Sums of squares for the cluster chain in a symmetry-breaking field

Each site n ∈ ℤ has a spin ½, with Pauli matrices Xₙ, Yₙ, Zₙ, and

H = Σₙ [−XₙZₙ₊₁Xₙ₊₂ − 0.75 Xₙ − 2 Zₙ].

Bound the ground-state energy per site, e, by writing H as a constant plus squares.

Bounds are rounded outwards (lower ones down, upper ones up), but values after ≈ are rounded to the nearest. Gaps come from the printed numbers.

Term by term, e ≥ −3.75. Anticommuting terms do better: (−X₁Z₂X₃ − 2Z₁)² = 5, which leaves −0.75X₁, so e ≥ −√5 − 0.75 ≥ −2.987.

A square A†A has a nonnegative mean, and a Pauli string's lies in [−1, 1]. Write ≃ for equality once summed over translates.
A = 11 − 8Z₃ − 7X₁Z₂X₃ has A†A = 234 − 176Z₃ − 154X₁Z₂X₃ ≃ 234 − 176Z₁ − 154X₁Z₂X₃.
B = 8 + 7iY₁ − 11Z₁ has B†B = 234 − 154X₁ − 176Z₁.
The summand of H is then ≃ (1/154) A†A + (3/616) B†B − 117/44, so e ≥ −117/44 ≈ −2.6591.

A better choice:
C = 3 + 5iY₁Z₂ − 8Z₁X₃ − 6iZ₁Y₃ has C†C = 134 − 96Z₃ − 48Z₁X₃ − 80X₁Z₂X₃ ≃ 134 − 96Z₁ − 48Z₁X₃ − 80X₁Z₂X₃.
D = 3 + 7iY₃ − 8Z₃ + Z₁X₃ − 4iZ₁Y₃ + 3Z₁Z₃ has D†D = 148 − 104Z₁ − 136X₃ − 40Z₃ + 112Z₁X₃ + 4Z₁Z₃ ≃ 148 − 136X₁ − 144Z₁ + 112Z₁X₃ + 4Z₁Z₃.
The summand of H is then ≃ 0.0125 C†C + 0.0055 D†D − 2.489 − 0.002 X₁ − 0.008 Z₁ − 0.016 Z₁X₃ − 0.022 Z₁Z₃, so e ≥ −2.489 − 0.002 − 0.008 − 0.016 − 0.022 = −2.537.

Matrix-product states of bond dimension χ give e ≤ −2.404 (χ = 2), −2.41397 (χ = 4) and −2.41398 (χ = 8 to 32). From its unrounded means, the best has ⟨C†C⟩ = 6.0 and ⟨D†D⟩ = 5.1. With their weights these contribute 0.075 + 0.028 = 0.103 to its excess of about 0.123 over −2.537, and the leftover strings the rest. The best product state found has −2.33838, which puts the correlation energy at about 0.07560. Gaps to −2.41398 below are fractions of that.

A semidefinite program finds the best squares built from all strings, of limited length, in a window of sites, with leftover terms of H bounded by their size:

most factors | most sites spanned | window | strings | e ≥ | gap | time
1 | 1 | 4 | 13 | −3.13601 | 955% | 0.02 s
1 | 1 | 12 | 37 | −3.13601 | 955% | 0.04 s
2 | 2 | 4 | 40 | −2.455 | 54% | 0.03 s
2 | 2 | 10 | 112 | −2.4173 | 4.4% | 0.5 s
2 | 3 | 6 | 100 | −2.4193 | 7.0% | 0.3 s
3 | 3 | 4 | 112 | −2.455 | 54% | 0.2 s
3 | 3 | 6 | 208 | −2.41921 | 6.9% | 3 s
2 | 3 | 10 | 184 | −2.41457 | 0.78% | 3 s

So −2.41457 ≤ e ≤ −2.41398. The lower bound comes from the row (2, 3, 10), by a separate certificate that is not printed. The row (2, 2, 10) falls from −2.4173 to −2.41951 when the squares may not use XₙYₙ₊₁ anywhere, −2.41951 without YₙXₙ₊₁, −2.4189 without XₙXₙ₊₁, −2.4187 without Yₙ, −2.4186 without YₙYₙ₊₁, −2.4186 without Xₙ, −2.4184 without ZₙXₙ₊₁ and −2.4184 without XₙZₙ₊₁. Other strings, which it uses no more than these, were not tested.

uncertified mean | best row's optimum | trial state
XₙZₙ₊₁Xₙ₊₂ | 0.427 | 0.425
Xₙ | 0.567 | 0.569
Zₙ | 0.781 | 0.781
ZₙXₙ₊₂ | 0.393 | 0.395
ZₙZₙ₊₂ | 0.669 | 0.667